Sturmian bounds for He₂H₃⁶⁺ as a piece of the body-centred cubic lattice

Nuclei 1–5, of charges 2, 1, 1, 2, 1, are fixed at (0,1,0), (0,1,2), (1,0,1), (2,1,0) and (3,2,1), in units of 1.5/√3. An electron in ℝ³, at distances r₁, …, r₅ from them, has H = −½Δ − 2/r₁ − 1/r₂ − 1/r₃ − 2/r₄ − 1/r₅ in atomic units. We enclose its ground energy E.

Bounds are rounded outwards (lower ones down, upper ones up), and the ratios Mv/v up for E's lower bound and down for its upper one. Gaps and percentages of −E come from the printed bounds.

The point group is C₁, and no two sites are equivalent. The table gives the distances Rᵢⱼ, the potential of the other charges Zⱼ, and ⟨H⟩ (rounded up) in each nucleus's own 1s orbital. Distances, overlaps and matrices are shown rounded, but used unrounded.
site | to 1 | to 2 | to 3 | to 4 | to 5 | Σ Zⱼ/Rᵢⱼ | 1s energy
1 | 0 | 1.73 | 1.5 | 1.73 | 2.87 | 2.75 | −4.73
2 | 1.73 | 0 | 1.5 | 2.45 | 2.87 | 2.99 | −3.27
3 | 1.5 | 1.5 | 0 | 1.5 | 2.45 | 3.74 | −3.81
4 | 1.73 | 2.45 | 1.5 | 0 | 1.5 | 2.90 | −4.87
5 | 2.87 | 2.87 | 2.45 | 1.5 | 0 | 2.79 | −3.09
Site 4 gives E ≤ −4.87, and merging all 7 units of charge gives E ≥ −24.5.

In the inner product of −½Δ + k²/2, k/rᵢ = Σₙ Pᵢₙ/n, where Pᵢₙ projects on the n² Sturmians of shell n about site i (hydrogen orbitals, all with exponent k). So H ≥ −k²/2 exactly when K = Σ ZᵢPᵢₙ/n is at most k (Birman–Schwinger). Past shell N, replacing 1/n by 1/(N+1) raises K and gives a lower bound on E, while replacing it by 0 gives an upper bound. As Σₙ Pᵢₙ = 1, either leaves a finite matrix.

For N = 1, K ≤ 3.5 + ½Σ ZᵢPᵢ₁, and that sum's nonzero eigenvalues are those of Mᵢⱼ = S(Rᵢⱼ)Zⱼ, with the overlap S(R) = (1+kR)e^(−kR). For a positive v, the top one lies between the least and greatest (Mv)ᵢ/vᵢ (Collatz–Wielandt). At k = 4.6, S(1.5) = 0.0080, S(1.73) = 0.0031 and the rest are under 0.0005. With v = 1 the greatest ratio is 2.023. So K ≤ 3.5 + 2.023/2 ≤ 4.6, and E ≥ −10.58.
For the upper bound, K ≥ Σ ZᵢPᵢ₁. At k = 2.25, S(1.5) = 0.150, S(1.73) = 0.099, S(2.45) = 0.026 and S(2.87) = 0.012. Here are M and a v:
M | 1 | 2 | 3 | 4 | 5 | v | Mv/v
1 | 2 | 0.099 | 0.150 | 0.199 | 0.012 | 4 | 2.301
2 | 0.199 | 1 | 0.150 | 0.053 | 0.012 | 1 | 2.316
3 | 0.299 | 0.150 | 1 | 0.299 | 0.026 | 2 | 2.285
4 | 0.199 | 0.026 | 0.150 | 2 | 0.150 | 4 | 2.317
5 | 0.023 | 0.012 | 0.026 | 0.299 | 1 | 1 | 2.355
So K reaches 2.285 ≥ 2.25, and E ≤ −2.53125.

More shells, with k tuned, give these bounds in interval arithmetic.
N | functions | tail 7/(N+1) | lower | upper | gap/(−E) | time
1 | 5 | 7/2 | −10.2 | −2.6 | 147% | 20 ms
2 | 25 | 7/3 | −6.83 | −3.47 | 65% | 10 ms
3 | 70 | 7/4 | −5.72 | −4.35 | 27% | 20 ms
4 | 150 | 7/5 | −5.41 | −4.82 | 11% | 30 ms
6 | 455 | 1 | −5.26 | −5.08 | 3.5% | 0.1 s
8 | 1020 | 7/9 | −5.217 | −5.141 | 1.5% | 0.7 s
10 | 1925 | 7/11 | −5.204 | −5.163 | 0.79% | 3.5 s
From N = 6 to 10 the gap falls like N^−2.9. The upper bound passes site 4's −4.87 by N = 6. An uncertified Ritz calculation in 269 Gaussians gives −5.188.

A cut only misprices the weight beyond it. Here, uncertified, are the N = 10 trial state's weights ⟨Pᵢₙ⟩ in percent, the Gaussians' ⟨1/rᵢ⟩ = −∂E/∂Zᵢ, and the same derivative of the N = 2 lower bound.
site | n=1 | 2 | 3 | 4 | 5 | 6 | n>6 | ⟨1/rᵢ⟩ | at N=2
1 | 29.7 | 20.7 | 20.7 | 15.7 | 5.9 | 2.4 | 4.9 | 1.14 | 2.28
2 | 1.0 | 6.4 | 20.9 | 31.0 | 19.2 | 7.1 | 14.4 | 0.537 | 1.17
3 | 8.7 | 25.3 | 35.4 | 17.3 | 4.4 | 3.2 | 5.7 | 0.829 | 1.21
4 | 43.0 | 22.0 | 16.2 | 10.9 | 3.3 | 1.4 | 3.2 | 1.36 | 2.42
5 | 0.8 | 5.8 | 19.8 | 29.8 | 20.3 | 9.2 | 14.3 | 0.526 | 1.18
So ⟨−½Δ⟩ ≈ −5.188 + 2×1.14 + 0.537 + 0.829 + 2×1.36 + 0.526 ≈ 1.7. Cutting only some sites from 6 shells to 2 drops the lower bound from −5.253 to −5.581 for {1} (6.4% of −E), −5.517 for {5} (5.1%), −5.511 for {2} (5.0%), −5.505 for {4} (4.9%) and −5.378 for {3} (2.4%).

Taking one nucleus away, with the others fixed, releases its repulsion less the rise in E:
removed | N | new E | repulsion lost | net energy released
1 | 8 | [−3.818, −3.754] | [5.493, 5.494] | [4.04, 4.15]
2 | 8 | [−4.701, −4.642] | [2.986, 2.987] | [2.42, 2.53]
3 | 8 | [−4.456, −4.377] | [3.741, 3.742] | [2.91, 3.04]
4 | 8 | [−3.709, −3.635] | [5.792, 5.793] | [4.22, 4.34]
5 | 8 | [−4.722, −4.667] | [2.786, 2.787] | [2.249, 2.346]
Losing nucleus 4 provably releases most among these.